Binary alloy on the square lattice, with V₁, V₂, V₃ and V₄

The infinite square lattice consists of the integer points (x, y), with metric R² = x² + y². Each site has an occupation n = 0 or 1, and H = Σ V nᵢnⱼ, counting each pair once, with couplings labelled by symmetry class. A solute atom has n = 1, and a host atom n = 0.

class | R² | example | pairs per site
1 | 1 | (0,0) to (1,0) | 2
2 | 2 | (0,0) to (1,1) | 2
3 | 4 | (0,0) to (2,0) | 2
4 | 5 | (0,0) to (2,1) | 4

Bound the least energy per site E₀ at each concentration θ from 0 to 1/2, for (V₁, V₂, V₃, V₄) = (12, 6, 3, −1), (20, 6, 1, −2), (3, 2, 1, −1), (4, 3, 1, −2), (8, 5, 8, −8), (20, 9, 1, 4), (20, 2, 13, 4) and (6, 1, 2, 1).

With spatial averages θ = ⟨n⟩ and P = ⟨nᵢnⱼ⟩, the energy per site is E = 2V₁P₁ + 2V₂P₂ + 2V₃P₃ + 4V₄P₄. An inequality that holds in every state of a small cluster can be averaged over all the cluster's symmetry images. That makes it a linear constraint on these moments in any configuration, periodic or not. Below, a, b, c, … are the values on a cluster's sites, in order, and brackets give the classes of their pairs. Coexisting domains of two structures attain the chord between their points (θ, E). Kanamori's method proves a chord to be E₀ by writing E minus the chord as a sum of nonnegative terms.

For (12, 6, 3, −1), E = 24P₁ + 12P₂ + 6P₃ − 4P₄. A search of periodic cells suggests these structures, with moments (θ, P₁, P₂, P₃, P₄):
I: the pure host; (0, 0, 0, 0, 0); E = 0
II: solute atoms only where 2x − y ≡ 0 mod 5 (5-site √5×√5 cell); (1/5, 0, 0, 0, 1/10); E = −2/5
III: solute atoms only where x − y ≡ 0 mod 3 (3-site cell); (1/3, 0, 1/6, 0, 1/6); E = 4/3
IV: solute atoms only where 2x + y ≡ 0, 1 mod 4 (4-site cell); (1/2, 1/8, 1/4, 1/4, 3/8); E = 6

On the triangle a (0,0), b (2,0), c (1,2) [ab in class 3; ac, bc in 4], the integer N = a+b−c has ⟨N⟩ = θ and ⟨N²⟩ = 3θ + 2P₃ − 4P₄, so N(N−1) ≥ 0 gives L₁ = θ + P₃ − 2P₄ ≥ 0.
Chord I–II is exact, as E + 2θ = 2L₁ + 24P₁ + 12P₂ + 4P₃ ≥ 0.
On the 4-site cluster a (−1,−1), b (0,0), c (1,0), d (0,1) [bc, bd in 1; ab, cd in 2; ac, ad in 4], N = b+c+d−a has ⟨N⟩ = 2θ and ⟨N²⟩ = 4θ + 4P₁ − 4P₄, so N(N−1) ≥ 0 gives L₂ = θ + 2P₁ − 2P₄ ≥ 0.
On the centred square a (0,−1), b (−1,0), c (0,0), d (1,0), e (0,1) [ac, bc, cd, ce in 1; ab, ad, be, de in 2; ae, bd in 3], N = a+b+c+d+e has ⟨N⟩ = 5θ and ⟨N²⟩ = 5θ + 8P₁ + 8P₂ + 4P₃, so (N−1)(N−2) ≥ 0 gives L₃ = 1 − 5θ + 4P₁ + 4P₂ + 2P₃ ≥ 0.
Chord II–III is exact, as E − (13θ − 3) = 2L₂ + 3L₃ + 8P₁ ≥ 0.
On the square a (0,0), b (1,0), c (0,1), d (1,1) [ab, ac, bd, cd in 1; ad, bc in 2], N = a+b+c+d has ⟨N⟩ = 4θ and ⟨N²⟩ = 4θ + 8P₁ + 4P₂, so (N−1)(N−2) ≥ 0 gives L₄ = 1 − 4θ + 4P₁ + 2P₂ ≥ 0.
On the sites of L₃, N = a+b+2c+d+e has ⟨N⟩ = 6θ and ⟨N²⟩ = 8θ + 16P₁ + 8P₂ + 4P₃, so (N−2)(N−3) ≥ 0 gives L₅ = 3 − 11θ + 8P₁ + 4P₂ + 2P₃ ≥ 0.
Chord III–IV is exact, as E − (28θ − 8) = 2L₁ + 2L₄ + 2L₅ ≥ 0.

The formation energies E − 38θ are −8 (II), −34/3 (III) and −13 (IV). A linear program at fixed θ also bounds E₀, starting from the range that the one-site moment leaves each term alone (Fréchet's inequalities). The table gives its bound at the θ of II, III and IV as larger clusters are admitted, and the worst gap there, relative to the 7/2 by which IV beats a random arrangement with the same θ, which has E = 19/2.

θ | 1/5 | 1/3 | 1/2 | gap
each term alone (Fréchet) | −4/5 | −4/3 | −2 | 229%
plus L on ≤ 3 sites | −2/5 | −2/3 | −1 | 200%
plus L on ≤ 4 sites | −2/5 | 4/3 | 5 | 29%
plus L on ≤ 5 sites | −2/5 | 4/3 | 6 | 0

For (20, 6, 1, −2), E = 40P₁ + 12P₂ + 2P₃ − 8P₄. The candidates are:
I: θ = 0, E = 0
II: θ = 1/5, E = −4/5
V: solute atoms only where 2x + y ≡ 0 mod 4 (4-site cell); (1/4, 0, 0, 1/8, 1/8); E = −3/4
III: θ = 1/3, E = 2/3
IV: θ = 1/2, E = 11/2

Chord I–II is exact, as E + 4θ = 2L₁ + 2L₂ + 36P₁ + 12P₂ ≥ 0.
Chord II–V is exact, as E − (θ − 1) = 4L₂ + L₃ + 28P₁ + 8P₂ ≥ 0.
Chord V–III is exact, as E − (17θ − 5) = 4L₂ + L₃ + 4L₄ + 12P₁ ≥ 0.
On (0,0), (1,0), (2,1) [ab in 1; bc in 2; ac in 4], (a+b−c)(a+b−c−1) ≥ 0 gives L₆ = θ + P₁ − P₂ − P₄ ≥ 0.
Chord III–IV is exact, as E − (29θ − 9) = 2L₂ + 6L₄ + L₅ + 4L₆ ≥ 0.
The formation energies E − 46θ are −10 (II), −49/4 (V), −44/3 (III) and −35/2 (IV). At θ = 1/2 the linear program's bound, with Fréchet's inequalities always kept, drops from 11/2 to 4 without L₄, 16/3 without L₅ and 9/2 without L₆. No other single L matters there.

For (3, 2, 1, −1), E = 6P₁ + 4P₂ + 2P₃ − 4P₄. The candidates are:
I: θ = 0, E = 0
II: θ = 1/5, E = −2/5
VI: solute atoms only where 2x − y ≡ 0, 1 mod 5 (5-site √5×√5 cell); (2/5, 1/10, 1/10, 1/10, 1/4); E = 1/5
IV: θ = 1/2, E = 3/4

Chord I–II is exact, as E + 2θ = 2L₁ + 6P₁ + 4P₂ ≥ 0.
On a (0,−1), b (1,−1), c (−1,0), d (0,0), e (1,0), f (2,0), g (0,1), k (1,1), add these lines, whose means follow the arrows:
  −(d + e) → −2θ
  ad + be + cd + de + dg + ef + ek → 7P₁
  ac + bf + cg + fk → 4P₂
  ag + bk → 2P₃
  −(af + ak + bc + bg + ck + fg) → −6P₄
Over 2⁸ states the least sum is −1, so L₇ = 1 − 2θ + 7P₁ + 4P₂ + 2P₃ − 6P₄ ≥ 0.
Chord II–VI is exact, as E − (3θ − 1) = (1/3)L₃ + (2/3)L₇ ≥ 0.
On (0,0), (2,1), (1,2) [bc in 2; ab, ac in 4], (b+c−a)(b+c−a−1) ≥ 0 gives L₈ = θ + P₂ − 2P₄ ≥ 0.
Chord VI–IV is exact, as E − ((11/2)θ − 2) = L₁ + (1/2)L₄ + (1/2)L₅ + L₈ ≥ 0.
The formation energies E − 8θ are −2 (II), −3 (VI) and −13/4 (IV). At θ = 1/2 the linear program's bound drops from 3/4 to 3/5 without L₁, 5/8 without L₅ and 1/2 without L₈. No other single L matters there.

For (4, 3, 1, −2), E = 8P₁ + 6P₂ + 2P₃ − 8P₄. The candidates are:
I: θ = 0, E = 0
II: θ = 1/5, E = −4/5
V: θ = 1/4, E = −3/4
VI: θ = 2/5, E = −2/5
IV: θ = 1/2, E = 0

Chord I–II is exact, as E + 4θ = 2L₁ + 2L₈ + 8P₁ + 4P₂ ≥ 0.
Chord II–V is exact, as E − (θ − 1) = L₇ + L₈ + P₁ + P₂ ≥ 0.
Chord V–VI is exact, as E − ((7/3)θ − 4/3) = (1/9)L₃ + (1/3)L₄ + (8/9)L₇ + (4/3)L₈ ≥ 0.
Chord VI–IV is exact, as E − (4θ − 2) = 2L₁ + 2L₄ + 2L₈ ≥ 0.
The formation energies E − 8θ are −12/5 (II), −11/4 (V), −18/5 (VI) and −4 (IV). At θ = 1/2 the linear program's bound drops from 0 to −1/18 without L₁ and −5/7 without L₈. No other single L matters there.

For (8, 5, 8, −8), E = 16P₁ + 10P₂ + 16P₃ − 32P₄. The candidates are:
I: θ = 0, E = 0
II: θ = 1/5, E = −16/5
III: θ = 1/3, E = −11/3
VI: θ = 2/5, E = −19/5
IV: θ = 1/2, E = −7/2

Chord I–II is exact, as E + 16θ = 16L₁ + 16P₁ + 10P₂ ≥ 0.
Chord II–III is exact, as E − (−(7/2)θ − 5/2) = 11L₁ + L₂ + (7/6)L₃ + (4/3)L₇ ≥ 0.
Chord III–VI is exact, as E − (−2θ − 3) = 11L₁ + (7/12)L₃ + (1/4)L₅ + (5/3)L₇ ≥ 0.
Chord VI–IV is exact, as E − (3θ − 5) = 14L₁ + 2L₄ + L₅ + 2L₈ ≥ 0.
The formation energies E − 10θ are −26/5 (II), −7 (III), −39/5 (VI) and −17/2 (IV). At θ = 1/2 the linear program's bound drops from −7/2 to −159/23 without L₁, −15/4 without L₅ and −4 without L₈. No other single L matters there.

For (20, 9, 1, 4), E = 40P₁ + 18P₂ + 2P₃ + 16P₄. The candidates are:
I: θ = 0, E = 0
VII: solute atoms only at (0,0), with periods (2,2), (2,−2) (8-site 2√2×2√2 cell); (1/8, 0, 0, 0, 0); E = 0
VIII: solute atoms only at (0,0), with periods (2,0), (0,2) (4-site 2×2 cell); (1/4, 0, 0, 1/4, 0); E = 1/2
IX: solute atoms only at (0,0), (1,1), (1,3), with periods (2,2), (2,−2) (8-site 2√2×2√2 cell); (3/8, 0, 1/4, 1/4, 0); E = 5
X: solute atoms only where x + y ≡ 0 mod 2 (2-site √2×√2 cell); (1/2, 0, 1/2, 1/2, 0); E = 10

Chord I–VII is exact, as E = 40P₁ + 18P₂ + 2P₃ + 16P₄ ≥ 0.
On a (−1,0), b (0,0), c (1,0), d (2,0), e (−1,1), f (0,1), g (1,1), k (2,1), l (0,2), m (1,2), add:
  −(b + c + e + f + g + k + l + m) → −8θ
  ab + ae + bc + bf + cd + cg + dk + ef + fg + fl + gk + gm + lm → 13P₁
  af + be + bg + cf + ck + dg + el + fm + gl + km → 10P₂
  bl + cm + eg + fk → 4P₃
  al + bk + bm + ce + cl + dm + em + kl → 8P₄
  ek − ad → 0, in a further class 6, with R² = 9
Over 2¹⁰ states the least sum is −1, so L₉ = 1 − 8θ + 13P₁ + 10P₂ + 4P₃ + 8P₄ ≥ 0.
Chord VII–VIII is exact, as E − (4θ − 1/2) = (1/2)L₉ + (67/2)P₁ + 13P₂ + 12P₄ ≥ 0.
On a (0,−1), b (−1,0), c (0,0), d (1,0), e (0,1), f (1,1), add:
  −2(a + b + d + e) − 3(c + f) → −14θ
  2(ac + bc + cd + ce + df + ef) → 12P₁
  3cf + ab + ad + be + de → 7P₂
  ae + bd → 2P₃
  2(af + bf) → 4P₄
Over 2⁶ states the least sum is −3, so L₁₀ = 3 − 14θ + 12P₁ + 7P₂ + 2P₃ + 4P₄ ≥ 0.
Chord VIII–IX is exact, as E − (36θ − 17/2) = (11/2)L₄ + L₁₀ + 6P₁ + 12P₄ ≥ 0.
On a (0,0), b (2,0), c (0,1), d (1,2) [ac in 1; cd in 2; ab in 3; ad, bc, bd in 4], N = a+b+c+d has ⟨N⟩ = 4θ and ⟨N²⟩ = 4θ + 2P₁ + 2P₂ + 2P₃ + 6P₄, so (N−1)(N−2) ≥ 0 gives L₁₁ = 1 − 4θ + P₁ + P₂ + P₃ + 3P₄ ≥ 0.
Chord IX–X is exact, as E − (40θ − 10) = 8L₄ + 2L₁₁ + 6P₁ + 10P₄ ≥ 0.
The formation energies E − 76θ are −19/2 (VII), −37/2 (VIII), −47/2 (IX) and −28 (X). At θ = 1/2 the linear program's bound drops from 10 to 151/17 without L₄ and 19/2 without L₁₁. No other single L matters there.

For (20, 2, 13, 4), E = 40P₁ + 4P₂ + 26P₃ + 16P₄. The candidates are:
I: θ = 0, E = 0
VII: θ = 1/8, E = 0
XI: solute atoms only where x − y ≡ 0 mod 4 (4-site cell); (1/4, 0, 1/8, 0, 0); E = 1/2
III: θ = 1/3, E = 10/3
XII: solute atoms only where 6x − y ≡ 0, 1, 4, 5, 8, 11 mod 14 (14-site cell); (3/7, 1/7, 5/28, 0, 3/14); E = 69/7
X: θ = 1/2, E = 15

Chord I–VII is exact, as E = 40P₁ + 4P₂ + 26P₃ + 16P₄ ≥ 0.
On the sites of L₉, add:
  −(b + c + e + f + g + k + l + m) → −8θ
  ae + bc + bf + cg + dk + ef + fg + fl + gk + gm + lm → 11P₁
  be + bg + cf + ck + el + fm + gl + km → 8P₂
  ac + bd + bl + cm + eg + fk → 6P₃
  ag + al + bk + bm + ce + cl + df + dm + em + kl → 10P₄
  ek − ad → 0, in class 6
Over 2¹⁰ states the least sum is −1, so L₁₂ = 1 − 8θ + 11P₁ + 8P₂ + 6P₃ + 10P₄ ≥ 0.
Chord VII–XI is exact, as E − (4θ − 1/2) = (1/2)L₁₂ + (69/2)P₁ + 23P₃ + 11P₄ ≥ 0.
On a (−1,0), b (0,0), c (1,0), d (0,2) [ab, bc in 1; ac, bd in 3; ad, cd in 4], N = a+b+c+d has ⟨N⟩ = 4θ and ⟨N²⟩ = 4θ + 4P₁ + 4P₃ + 4P₄, so (N−1)(N−2) ≥ 0 gives L₁₃ = 1 − 4θ + 2P₁ + 2P₃ + 2P₄ ≥ 0.
On a (0,−1), b (0,0), c (1,0), d (2,0), e (0,1) [ab, bc, be, cd in 1; ac, ce in 2; ae, bd in 3; ad, de in 4], N = a+b+c+d+e has ⟨N⟩ = 5θ and ⟨N²⟩ = 5θ + 8P₁ + 4P₂ + 4P₃ + 4P₄, so (N−1)(N−2) ≥ 0 gives L₁₄ = 1 − 5θ + 4P₁ + 2P₂ + 2P₃ + 2P₄ ≥ 0.
Chord XI–III is exact, as E − (34θ − 8) = 6L₁₃ + 2L₁₄ + 20P₁ + 10P₃ ≥ 0.
On (0,0), (1,0), (2,0) [ab, bc in 1; ac in 3], (a+b+c−1)(a+b+c−2) ≥ 0 gives L₁₅ = 1 − 3θ + 2P₁ + P₃ ≥ 0.
On a (0,0), b (1,0), c (2,0), d (0,1), e (1,1), f (2,1) [ab, ad, bc, be, cf, de, ef in 1; ae, bd, bf, ce in 2; ac, df in 3; af, cd in 4], N = a+b+c+d+e+f has ⟨N⟩ = 6θ and ⟨N²⟩ = 6θ + 14P₁ + 8P₂ + 4P₃ + 4P₄, so (N−2)(N−3) ≥ 0 gives L₁₆ = 3 − 12θ + 7P₁ + 4P₂ + 2P₃ + 2P₄ ≥ 0.
Chord III–XII is exact, as E − ((137/2)θ − 39/2) = 7L₁₃ + (19/2)L₁₅ + L₁₆ + (1/2)P₃ ≥ 0.
On a (0,0), b (1,0), c (2,0), d (0,1), e (2,1), f (0,2), g (1,2), k (2,2), add:
  −10(a + c + f + k) − 12(b + d + e + g) → −88θ
  5(ab + ad + bc + ce + df + ek + fg + gk) → 40P₁
  4(bd + be + dg + eg) → 16P₂
  4(ac + af + bg + ck + de + fk) → 24P₃
  3(ae + ag + bf + bk + cd + cg + dk + ef) → 24P₄
Over 2⁸ states the least sum is −24, so L₁₇ = 3 − 11θ + 5P₁ + 2P₂ + 3P₃ + 3P₄ ≥ 0.
Chord XII–X is exact, as E − (72θ − 21) = 5L₁₃ + 10L₁₅ + 2L₁₇ ≥ 0.
The formation energies E − 86θ are −43/4 (VII), −21 (XI), −76/3 (III), −27 (XII) and −28 (X). At θ = 1/2 the linear program's bound drops from 15 to 40/3 without L₁₃, 95/7 without L₁₅ and 59/4 without L₁₇. No other single L matters there.

For (6, 1, 2, 1), E = 12P₁ + 2P₂ + 4P₃ + 4P₄. The candidates are:
I: θ = 0, E = 0
VII: θ = 1/8, E = 0
XI: θ = 1/4, E = 1/4
III: θ = 1/3, E = 1
X: θ = 1/2, E = 3

Chord I–VII is exact, as E = 12P₁ + 2P₂ + 4P₃ + 4P₄ ≥ 0.
Chord VII–XI is exact, as E − (2θ − 1/4) = (1/4)L₁₂ + (37/4)P₁ + (5/2)P₃ + (3/2)P₄ ≥ 0.
Chord XI–III is exact, as E − (9θ − 2) = L₁₃ + L₁₄ + 6P₁ ≥ 0.
Chord III–X is exact, as E − (12θ − 3) = L₄ + 2L₁₃ + 4P₁ ≥ 0.
The formation energies E − 22θ are −11/4 (VII), −21/4 (XI), −19/3 (III) and −8 (X).

The searches whose results were kept took 0.4 s, with candidate clusters and inequalities already listed.